Closing an energy window from both sides: 9 electrons in 8 orbitals of the radical C#CC=[C]CN

The radical C₅H₆N (SMILES C#CC=[C]CN, with its heavy atoms numbered from the left). Bond lengths in Å: C2–C3 1.42; C3–C4 1.31; C3–H8 1.09. We keep 9 electrons in 8 localized ROHF/6-31G orbitals of the doublet, and freeze the other 34. Filled in the mean field: 1 = σ(C2–C3), 2 = σ(C3–H8), 3 = sp(N), 4 = π(C3–C4). Half filled: 5 = sp(C4). Empty: 6 = π*(C3–C4), 7 = σ*(C3–H8), 8 = σ*(C2–C3).

H = Σ h_pq E_pq + ½ Σ (pq|rs)(E_pq E_rs − δ_qr E_ps), where E_pq = a_p†a_q + b_p†b_q, and a and b annihilate up and down electrons. Our bounds are for this finite model, defined by these rounded integrals, with h_pq = h_qp, (pq|rs) = (qp|rs) = (rs|pq) and all others zero. Repulsion integrals under 15 were replaced by their mean field. All energies are in millihartree.
h11 = −3710, h22 = −3471, h33 = −2298, h44 = −3095, h55 = −2686, h66 = −2789, h77 = −2578, h88 = −2669, h12 = −129, h13 = 10, h15 = −12, h17 = −49, h18 = 325, h23 = −4, h25 = 14, h27 = −404, h28 = 58, h35 = −26, h46 = −271, h57 = −38, h58 = −69, h78 = −14
(11|11) = 712, (11|22) = 407, (11|33) = 161, (11|44) = 390, (11|55) = 268, (11|66) = 381, (11|77) = 409, (11|88) = 669, (22|22) = 674, (22|33) = 133, (22|44) = 388, (22|55) = 285, (22|66) = 385, (22|77) = 636, (22|88) = 442, (33|33) = 707, (33|44) = 171, (33|55) = 201, (33|66) = 180, (33|77) = 132, (33|88) = 159, (44|44) = 450, (44|55) = 387, (44|66) = 460, (44|77) = 383, (44|88) = 410, (55|55) = 571, (55|66) = 439, (55|77) = 282, (55|88) = 287, (66|66) = 503, (66|77) = 382, (66|88) = 407, (77|77) = 647, (77|88) = 446, (88|88) = 683
(12|12) = 17, (14|14) = 24, (16|16) = 19, (17|17) = 17, (18|18) = 151, (24|24) = 21, (26|26) = 21, (27|27) = 156, (28|28) = 22, (45|45) = 15, (46|46) = 133, (48|48) = 16, (56|56) = 25, (58|58) = 15, (67|67) = 17, (68|68) = 20, (78|78) = 24
(11|15) = 50, (11|27) = 99, (11|28) = −29, (11|46) = 107, (11|58) = 45, (22|12) = 26, (22|17) = 24, (22|18) = −91, (22|25) = −48, (22|46) = 106, (22|57) = 27, (33|27) = 15, (33|35) = −49, (33|46) = −20, (44|18) = −71, (44|27) = 80, (44|35) = 20, (44|46) = 16, (44|78) = 16, (55|15) = −38, (55|18) = −31, (55|25) = 35, (55|27) = 32, (55|35) = 35, (55|46) = −102, (55|57) = −37, (55|58) = −46, (55|78) = 24, (66|15) = −17, (66|18) = −76, (66|27) = 83, (66|35) = 24, (66|46) = −18, (66|57) = −17, (66|58) = −19, (66|78) = 16, (77|12) = 19, (77|17) = 19, (77|18) = −97, (77|25) = −45, (77|46) = 105, (77|57) = 31, (88|15) = 41, (88|18) = −18, (88|27) = 116, (88|28) = −20, (88|46) = 113, (88|58) = 40
(12|17) = 15, (12|28) = −15, (12|78) = −16, (14|16) = 19, (14|48) = −15, (14|68) = −19, (15|18) = 21, (15|46) = 18, (16|48) = −15, (16|68) = −18, (17|78) = −17, (18|27) = −42, (18|46) = −39, (18|58) = 20, (24|26) = 20, (24|67) = 16, (25|27) = 15, (25|46) = −22, (26|47) = 15, (26|67) = 17, (27|46) = 39, (27|57) = −21, (28|78) = 19, (45|56) = −17, (46|57) = 16, (46|58) = 24, (48|68) = 16

We want a narrow window on the energy E of the lowest doublet. Is the lower bound or the trial state more at fault? The variational 2-RDM (two-electron reduced density matrix) lower bound, or bootstrap, is a semidefinite program. Its unknowns are the one- and two-body moments (expectation values), and it minimizes ⟨H⟩ under conditions that the true state meets. The moments that it finds, the minimizer, need not be those of any state. They can be taken real, and averaged over spin rotations and the changes of orbitals' signs that leave H unchanged. For an open shell, averaging over rotations makes the program smaller but the bound weaker. We start with the sum rules ⟨N⟩ = 9, ⟨E_pq N⟩ = 9⟨E_pq⟩ and ⟨S²⟩ = ¾, and with ⟨O†O⟩ ≥ 0 for every O that removes two electrons (the P condition), adds two (Q) or moves one (G). At each step we try further conditions, going on to larger ones, up to a limit, if none gains much. We shortlist them by their results, and from that list keep the cheapest that gains at least half as much as the best. We then try some larger trial states, and take the smallest that would gain more than that condition did. As if full CI were out of reach, we allow at most 1999 coefficients.

For orbital 1, say, n1 = E11, m1 = 2 − n1, q1 = n1 − 1, S1 is its spin, and z1, s1 and d1 project on zero, single and double occupation. A configuration lists the number of electrons in each orbital. The upper bound comes from a cheap configuration-interaction (CI) trial state, here CI in the configurations 22221000, 22201200, 20221020, 02221002, 21211110, 11221011, 12211101 and 22211100, at −16601.423. Its main configurations, with their weights rounded down, are 22221000 95.4%, 22201200 2.5%, 20221020 0.66%, 22211100 0.56%, 02221002 0.38%, 21211110 0.16%. We start from the minimizer's likeliest configuration, and add others, now and later, in order of their gains in perturbation theory. Numbers are computed in floating point unless they are called proved. Proved bounds are rounded outwards. Unproved energies and gains can be off by 1 in their last digit, as we round them so that they add up. Working uses the printed numbers, an expectation value given without working uses the unrounded moments, and a 0 may be a small number rounded.

Step 1. P, Q and G give −16620.516, which leaves a gap of 19.093. We show a few of the moments, rounded, in units of 10⁻⁴. We mostly pick ones that differ a lot from the trial state's, or that a test below depends on.
moment | meaning | trial state | minimizer
m4 | holes in π(C3–C4) | 604 | 816
z4 | π(C3–C4) empty | 259 | 367
S4·S5 | spin correlation of π(C3–C4) and sp(C4) | −34 | 35
S4·S6 | spin correlation of π(C3–C4) and π*(C3–C4) | 7 | −74
E72² | a pair from σ(C3–H8) to σ*(C3–H8) | −1595 | −1883
E52E64 | electrons from σ(C3–H8) to sp(C4) and from π(C3–C4) to π*(C3–C4) | 0 | 980
E54E65 | electrons from π(C3–C4) to sp(C4) and from sp(C4) to π*(C3–C4) | 1096 | 1602
Against the trial state, the minimizer changes the terms of H that move no electrons by +23.80. Among the others, it saves most on moving a pair from σ(C3–H8) to σ*(C3–H8) (−4.50), then two electrons from σ(C3–H8) and π(C3–C4) to sp(C4) and π*(C3–C4) (−4.31), then two electrons from π(C3–C4) and sp(C4) to π*(C3–C4) and σ*(C2–C3) (−4.29).

Erdahl's T1 condition is ⟨O†O + OO†⟩ ≥ 0 for any sum O of products of three annihilators. The three-body terms cancel. T2 is like T1, but for products of a creator followed by two annihilators. The negative eigenvalues of the whole T1 matrix, over spin orbitals, add up to −2685 in those units, with most weight on products of the orbitals 456 (13%), 247 (8%), 148 (6%) and 168 (5%). Those of T2 add up to −12681, led by 4†46 (4%), 6†46 (3%), 4†45 (3%) and 6†27 (3%).

To find the numbered tests, we scan thousands of simple inequalities at the minimizer, and pick a few that it breaks, favouring short ones with a large estimated gain.

(1) W = S4·S6 − S4·S5 vanishes unless π(C3–C4) has an unpaired electron. If only orbital 6 has one too, W ≥ −¾, and if only 5 has, W ≥ −¼. If both have, W is 0 in the quartet and ±½√3 in the doublets. So, rounding down, W ≥ −⅞ s4.
⟨⅞ s4 + S4·S6 − S4·S5⟩ = ⅞(81) + (−74) − 35 ≈ −38, which is impossible. The trial state gives 115. Mixing in 38/153 ≈ 25% of the trial state would repair it, so alone it can close at most that much of the gap.

T2′ extends T2 by letting each of its two squares add its own single annihilators, on any of the same orbitals, to O.
(2) This tests the amplitude for moving an electron from π(C3–C4) to π*(C3–C4) with the T2′ operators u = a4E45, v = E65a6 and w = E65a4, writing (u,v) for ⟨u†v + vu†⟩.
(u,u) = ⟨m4 − z4 − 2 S4·S5⟩ = 816 − 367 − 2(35) = 379
(v,v) = ⟨n6 − d6 − 2 S5·S6⟩ = 813 − 325 − 2(28) = 432
(w,w) = ⟨1 − ½ m4 + q5 − ½ n6 − ½ m4q5 + ½ m4n6 − ½ q5n6 − 2 S5·S6⟩ = 10000 − ½(816) + 7 − ½(813) − ½(28) + ½(1502) − ½(14) − 2(28) = 9866.5
(u,v) = ⟨−¼ m4n6 + S4·S6⟩ = −¼(1502) + (−74) = −449.5
(u,w) = ⟨½ E64m4 + E54E65⟩ = ½(34) + 1602 = 1619
(v,w) = ⟨½ E64 − ½ E64n6 + ½ E64q5⟩ = ½(−163) − ½(31) + ½(50) = −72
For O = 6u + 4v − w, (O,O) = 36(379) + 16(432) + 9866.5 + 48(−449.5) − 12(1619) − 8(−72) = −10005.5, which is impossible. The trial state gives 5117. So alone it can close at most 10005.5/15122.5 ≈ 66% of the gap.

Braces limit O to some orbitals. Three sets in braces give the orbitals for each of O's three factors. Doublet or quartet limits O to that spin. We can ask that a few orbitals have a positive reduced density matrix, with only the electron numbers and spins that the other orbitals can complete. Its higher moments are new unknowns, shared with any other condition on those orbitals.
A condition's cost is its number of Lagrange multipliers: one for an equation or inequality, and r(r + 1)/2 for each spin block with r rows, which makes 6304 for P, Q and G. Its least eigenvalue is that of its matrix at the current minimizer, in the moments' units, with a row for each distinct product of operators. Its gain is the rise in the bound when we add it and solve again. A density matrix has a row for each allowed state. Higher moments are chosen to make the least eigenvalue as large as possible, even where kept conditions share them.
To search for good orbitals for a type of condition, we estimate the gains of many choices, solve with up to three of the most promising, and list the best. Other candidates may just take the orbitals of a numbered test. In all we solve with 11 conditions, and list 8.
condition | cost | least eigenvalue | gain
(2) alone | 1 | – | 0.740
(1) alone | 1 | – | 0.048
T2 on {2,7} | 39 | −3.0 | 0.086
density matrix of {4,5,6} | 105 | −17 | 2.146
quartet T2 on {2,4,6,7} | 300 | −38 | 1.686
(2) for every choice of orbitals | 336 | – | 0.740
(1) for every choice of orbitals | 336 | – | 0.145
quartet T2 on {1,2,4,5,6,7}†{2,6,7}{4,6,7} | 666 | −45 | 2.142
We keep the density matrix of {4,5,6}, and the gap falls to 16.947.

We can also lower the upper bound. The trial state has 21 coefficients, one for each spin-adapted configuration, and we try some with more.
trial state | coefficients | fall in energy
multireference CISD (up to two electrons moved from 22221000, 22201200 or 20221020) | 657 | 5.396
CISDT (up to three electrons moved from 22221000) | 984 | 4.142
CI with at most three singly occupied orbitals | 1400 | −1.135
CISDTQ (up to four electrons moved from 22221000) | 1835 | 5.587
We move to multireference CISD (up to two electrons moved from 22221000, 22201200 or 20221020), at −16606.819, and the gap falls to 11.551.

Step 2.
moment | meaning | trial state | minimizer
d7 | σ*(C3–H8) doubly occupied | 77 | 112
m4n7 | holes in π(C3–C4) times electrons in σ*(C3–H8) | 32 | 234
S1·S6 | spin correlation of σ(C2–C3) and π*(C3–C4) | 2 | 19
S4·S6 | spin correlation of π(C3–C4) and π*(C3–C4) | −7 | −55
E72² | a pair from σ(C3–H8) to σ*(C3–H8) | −1708 | −1904

The negative eigenvalues of T1 add up to −2264, led by 148 (9%), 247 (8%), 267 (8%) and 168 (7%). Those of T2 add up to −10185, led by 6†27 (3%), 4†27 (3%), 6†46 (3%) and 6†18 (2%).

(3) An odd number of electrons in π(C3–C4) leaves a net spin. With Y = m4 − 1 and T = S4 − 2 S7, Y + 2Tz is odd, so its square is at least 1, and averaging over rotations gives 3Y² + 4T² ≥ 3.
⟨Y²⟩ = ⟨1 − m4 + 2 z4⟩ = 10000 − 791 + 2(296) = 9801
⟨T²⟩ = ⟨¾ s4 + 3 s7 − 4 S4·S7⟩ = ¾(199) + 3(11) − 4(22) ≈ 94
⟨3Y² + 4T² − 3⟩ = 3(9801) + 4(94) − 30000 = −221, which is impossible. The trial state gives 348.

(4) The spin of π*(C3–C4) can couple to σ(C2–C3) only while that holds one electron, and S1·S6 is −¾ in a singlet and ¼ in a triplet. So S1·S6 ≤ ¼ s1.
⟨¼ s1 − S1·S6⟩ = ¼(20) − 19 = −14, which is impossible. The trial state gives 5.4. So alone it can close at most 14/19.4 ≈ 72% of the gap.

Three-positivity is ⟨O†O⟩ ≥ 0 for every O with terms of degree one and three, with the three-body moments as new unknowns.
We solve with 12 conditions, and list 8.
condition | cost | least eigenvalue | gain
(4) alone | 1 | – | 0.054
density matrix of {1,6} | 15 | −6.9 | 0.054
density matrix of {4,7} | 15 | −9.6 | 0.091
(3) for every choice of orbitals | 56 | – | 0.108
T2 on {2,6,7} | 423 | −37 | 0.360
quartet T2 on {1,2,4,5,6,7}†{2,6,7}{4,6,7} | 666 | −27 | 1.361
three-positivity on {2,6,7} | 1094 | −21 | 0.609
quartet T2 on {2,4,5,6,7} | 1275 | −43 | 2.435
We keep quartet T2 on {1,2,4,5,6,7}†{2,6,7}{4,6,7}, and the gap falls to 10.190.

trial state | coefficients | fall in energy
the same CI with 02211102, 01211112 and 11211111 added | 678 | 0.136
the same CI with 02211102, 01211112, 11211111, 01212102, 00201222, 12210102, 01220022 and 02210112 added | 686 | 0.165
CISDTQ (up to four electrons moved from 22221000) | 1835 | 0.191
The condition gained more, so the trial state stays.

Step 3.
moment | meaning | trial state | minimizer
d8 | σ*(C2–C3) doubly occupied | 44 | 69
m4n7 | holes in π(C3–C4) times electrons in σ*(C3–H8) | 32 | 217
S4·S6 | spin correlation of π(C3–C4) and π*(C3–C4) | −7 | −56
S5·S8 | spin correlation of sp(C4) and σ*(C2–C3) | 0 | −30
E81² | a pair from σ(C2–C3) to σ*(C2–C3) | −1277 | −1449
Against the trial state, the minimizer changes the terms of H that move no electrons by +12.87. Among the others, it saves most on moving a pair from σ(C2–C3) to σ*(C2–C3) (−2.59), then two electrons from π(C3–C4) and sp(C4) to π*(C3–C4) and σ*(C2–C3) (−2.53), then two electrons from σ(C3–H8) and π(C3–C4) to sp(C4) and π*(C3–C4) (−2.30).

The negative eigenvalues of T1 add up to −2116, led by 148 (10%), 168 (9%), 158 (7%) and 247 (6%). Those of T2 add up to −9273, led by 4†18 (3%), 6†18 (3%), 6†46 (3%) and 5†18 (2%).

(5) The spin of σ*(C2–C3) can't pair fully with σ(C2–C3), sp(C4) and π*(C3–C4) at once. They have spin j ≤ 3/2, and its product with a spin ½ is at least −(j + 1)/2. So S8·(S1 + S5 + S6) ≥ −(5/4) s8.
⟨(5/4) s8 + S1·S8 + S5·S8 + S6·S8⟩ = (5/4)(14) + (−10) + (−30) + (−15) = −37.5, which is impossible. The trial state gives 17.8. So alone it can close at most 37.5/55.3 ≈ 68% of the gap.

(6) An odd number of electrons in sp(C4) leaves a net spin. With Y = q5 and T = 2 S1 + S5 + 2 S8, Y + 2Tz is odd, so 3Y² + 4T² ≥ 3.
⟨Y²⟩ = ⟨1 − s5⟩ = 10000 − 9968 = 32
⟨T²⟩ = ⟨3 s1 + ¾ s5 + 3 s8 + 4 S1·S5 + 8 S1·S8 + 4 S5·S8⟩ = 3(19) + ¾(9968) + 3(14) + 4(−38) + 8(−10) + 4(−30) = 7223
⟨3Y² + 4T² − 3⟩ = 3(32) + 4(7223) − 30000 = −1012, which is impossible. The trial state gives 369. So alone it can close at most 1012/1381 ≈ 73% of the gap.

We solve with 12 conditions, and list 8.
condition | cost | least eigenvalue | gain
(5) alone | 1 | – | 0.121
(6) alone | 1 | – | 0.311
(6) for every choice of orbitals | 168 | – | 0.344
T2 on {1,5,8} | 423 | −23 | 0.444
density matrix of {1,5,6,8} | 944 | −1.5 | 2.233
three-positivity on {1,5,8} | 1094 | −18 | 0.674
quartet T2 on {2,4,5,6,7} | 1275 | −22 | 1.075
T2 on {1,5,6,7,8}†{1,8}{4,6,8} | 1865 | −46 | 2.540
We keep the density matrix of {1,5,6,8}, and the gap falls to 7.957.

trial state | coefficients | fall in energy
the same CI with 02211102, 01211112 and 11211111 added | 678 | 0.136
the same CI with 02211102, 01211112, 11211111, 01212102, 00201222, 12210102, 01220022 and 02210112 added | 686 | 0.165
CISDTQ (up to four electrons moved from 22221000) | 1835 | 0.191
The condition gained more, so the trial state stays.

Step 4.
moment | meaning | trial state | minimizer
d7 | σ*(C3–H8) doubly occupied | 77 | 89
m2m4 | holes in σ(C3–H8) times holes in π(C3–C4) | 38 | 214
m2n6 | holes in σ(C3–H8) times electrons in π*(C3–C4) | 42 | 208
S4·S7 | spin correlation of π(C3–C4) and σ*(C3–H8) | 2 | 19
E52E64 | electrons from σ(C3–H8) to sp(C4) and from π(C3–C4) to π*(C3–C4) | 373 | 863

The negative eigenvalues of T1 add up to −1342, led by 267 (8%), 247 (7%), 168 (7%) and 148 (7%). Those of T2 add up to −5763, led by 4†27 (3%), 6†46 (3%), 6†27 (3%) and 4†46 (3%).

(7) The spin of π(C3–C4) can couple to σ*(C3–H8) only while that holds one electron. So S4·S7 ≤ ¼ s7.
⟨¼ s7 − S4·S7⟩ = ¼(40) − 19 = −9, which is impossible. The trial state gives 5.8. So alone it can close at most 9/14.8 ≈ 61% of the gap.

We solve with 11 conditions, and list 7.
condition | cost | least eigenvalue | gain
(7) alone | 1 | – | 0.046
(7) for every choice of orbitals | 56 | – | 0.063
three-positivity on {2,6,7} | 1094 | −8.1 | 0.227
quartet T2 on {2,4,5,6,7} | 1275 | −23 | 1.208
T2 on {1,5,6,7,8}†{1,8}{4,6,8} | 1865 | −27 | 0.942
T2 on {2,4,6,7}†{2,5,7}{2,4,5,7} | 2130 | −48 | 1.425
T2 on {2,4,6,7} | 2380 | −39 | 0.830
We keep quartet T2 on {2,4,5,6,7}, and the gap falls to 6.749.

trial state | coefficients | fall in energy
the same CI with 02211102, 01211112 and 11211111 added | 678 | 0.136
the same CI with 02211102, 01211112, 11211111, 01212102, 00201222, 12210102, 01220022 and 02210112 added | 686 | 0.165
CISDTQ (up to four electrons moved from 22221000) | 1835 | 0.191
The condition gained more, so the trial state stays.

We stop here, at our limit of four steps.

These four additions cost 2990. Leaving out each addition in turn would lose 0.293, 0.000, 2.366 and 1.208. So quartet T2 on {1,2,4,5,6,7}†{2,6,7}{4,6,7} could now be dropped. For comparison, with the last trial state, P, Q and G would leave 2.979 with all of T1 at a cost of 15792, or 0.645 with all of T2′ at a cost of 164856.

For the member of the multiplet with Sz = S, which S₊ annihilates, instead of the average over rotations, P, Q and G alone would cost 18200 and leave an energy gap of 7.521.

For the conditions that we kept, the Lagrange multipliers write H as a constant plus terms with nonnegative expectation values (a sum-of-squares certificate, too long to print). Rounding them and the trial state, checking in exact arithmetic and rounding the result outwards proves −16613.569 ≤ E ≤ −16606.819.
Evaluating the certificate in the trial state shows where the remaining gap is, rounded so as to add up: 0.614 in P, 0.540 in Q, 3.467 in G, 0.222 in the density matrix of {4,5,6}, 0.007 in quartet T2 on {1,2,4,5,6,7}†{2,6,7}{4,6,7}, 0.866 in the density matrix of {1,5,6,8} and 1.033 in quartet T2 on {2,4,5,6,7}. Full CI, which is affordable here, gives −16607.022, so 0.203 of the gap is the trial state's own error.